Zero-point energy of ⁷⁴Ge₂⁺ from local energies

The ⁴Σ⁻ state of ⁷⁴Ge₂⁺, not rotating and with electron spin ignored, is modelled in cm⁻¹ on the whole line by

H = −0.8939 d²/dx² + V, V = 20440y² + 400y³ + 400y⁴, y = 1 − e⁻ˣ < 1.

Here x = 1.4(r − 2.399) for a bond length r in Å, and the reduced mass 36.961 u gives the kinetic coefficient K = 0.8939. V was fitted to CCSD(T)/def2-TZVPP energies from 2.22 to 2.76 Å (rms error 2 cm⁻¹ about its unrounded minimum) and made to keep a single well outside that range; the rounded numbers define H.

Enclose the lowest eigenvalue E₀, and test the spectroscopic formulas for ⁷⁴Ge₂⁺ against it. All claims are about this model, not about experiment.

Bounds, including any figure marked "at least", are rounded outwards (lower ones down, upper ones up). Slacks and percentages come from the printed numbers.

Expanding, V = 20440(x² − 0.9804x³ + 0.5735x⁴ + …). Perturbation theory then gives levels Y₀₀ + ωₑ(v + ½) − ωₑxₑ(v + ½)², with ωₑ = 2√(0.8939·20440) = 270.3428638, ωₑxₑ = 0.8420624 and Dunham's constant Y₀₀ = 0.0042984.

A Morse curve D(y − η)² has levels (2v + 1)√(KD)(1 − η) − K(v + ½)². With D = 20340 and η = 0, V minus that curve is about 100y² + 400y³ + 400y⁴, which is at least −0.001 (lowest at y = −0.500). So

E₀ ≥ √(0.8939·20340) − 0.8939/4 − 0.001 ≥ 134.61.

For A = d/dx + W(y), H = K A†A + U with U = V − KW² + K(1 − y)dW/dy, so E₀ ≥ min U. A linear W repeats the Morse comparison. A term wy² in W would cancel the 400y³ at w ≈ 1.48, and keeps U bounded below for |w| < √(400/0.8939) = 21.2. Take

W = −0.49022 + 151.22y + 1.48y²,
U ≈ 134.96074 + 0.00191y − 2.597y² − 0.1197y³ + 398y⁴.

U has minima 134.95642 at y = −0.057 and 134.95659 at y = 0.057, so E₀ ≥ 134.9564. That removes 98% of the Morse bound's slack. It is still 0.0088 under the best upper bound below, 134.9651866. In an uncertified grid solution the discarded K⟨A†A⟩ accounts for under 10⁻⁵ cm⁻¹, and the rest is the mean of U above the bound.

From above, take φ = exp(−150.71x − 151.2e⁻ˣ). Integrating by parts, 302.4⟨yⁿ⁺¹⟩ = (0.98 − n)⟨yⁿ⟩ + n⟨yⁿ⁻¹⟩, so ⟨y⟩ = 0.003241, ⟨y²⟩ = 0.00330666397, ⟨y³⟩ = 1.0280×10⁻⁵ and ⟨y⁴⟩ = 3.27355×10⁻⁵. The kinetic energy is 0.8939·150.71/2, and

E₀ ≤ ⟨H⟩ ≈ 67.3598345 + 67.5882116 + 0.0041120 + 0.0130942, at most 134.965253.

The local energy Hφ/φ ≈ 134.943 − 2.703y + 4.159y² + 400y³ + 400y⁴ has variance σ² = 0.039762. Also V ≥ 20350(y + 0.0002)² − 0.2, which puts E₁ above 402.4. Temple's inequality, E₀ ≥ ⟨H⟩ − σ²/(E₁ − ⟨H⟩), then lowers ⟨H⟩ by 0.039762/(402.4 − 134.965253) ≈ 0.0001487, to E₀ ≥ 134.965103.

Now multiply φ by a polynomial F(y). Any positive ψ gives Barta's bound E₀ ≥ min Hψ/ψ, which is the factorization with W = −ψ′/ψ; a linear program chooses F for it. Temple's bound uses the F of lowest energy (Ritz's). Each slack is the distance below 134.9651866, relative to the anharmonic shift |E₀ − ωₑ/2| = 0.206.

degree ≤ | Barta | slack | Temple | slack | Ritz (upper) | time
0 | 97.07 | 18400% | 134.965103 | 0.041% | 134.965253 | 300 ms
2 | 134.72 | 119% | 134.965099 | 0.043% | 134.965231 | 300 ms
4 | 134.947 | 8.8% | 134.9651865 | 4.9×10⁻⁵% | 134.9651867 | 400 ms
6 | 134.96477 | 0.20% | 134.9651865 | 4.9×10⁻⁵% | 134.9651866 | 700 ms
8 | 134.9651803 | 0.0031% | 134.9651865 | 4.9×10⁻⁵% | 134.9651866 | 1.3 s

Barta's certificate for degree ≤ 6 is F = 1 + 0.0002849y − 0.012156y² − 0.49835y³ − 0.7458y⁴ − 0.519y⁵ + 0.776y⁶. Its local energy dips to 134.964780 at y = −0.112, 134.964781 at y = −0.008 and 134.964783 at y = 0.088, while φ has an rms width of 0.057 in y. Sturm's theorem shows that neither F nor (H − 134.96477)(Fφ)/φ has a root with y ≤ 1.

Barta's bound passes Temple's for φ alone at degree 8. For ⁷⁴Ge₂⁺ the best enclosure is 134.9651865 ≤ E₀ ≤ 134.9651866 cm⁻¹. Hence ωₑ/2 = 135.171 is too high by at least 0.20, ωₑ/2 − ωₑxₑ/4 = 134.96092 is too low by at least 0.0042 and ωₑ/2 − ωₑxₑ/4 + Y₀₀ = 134.9652147 is too high by at least 2.8×10⁻⁵.

Gaps and ratios use the printed bounds unless stated. Intermediate decimals and uncertified values are each rounded from full precision. The final lower bound is the table's at degree 4, and the worked certificates are lower rungs.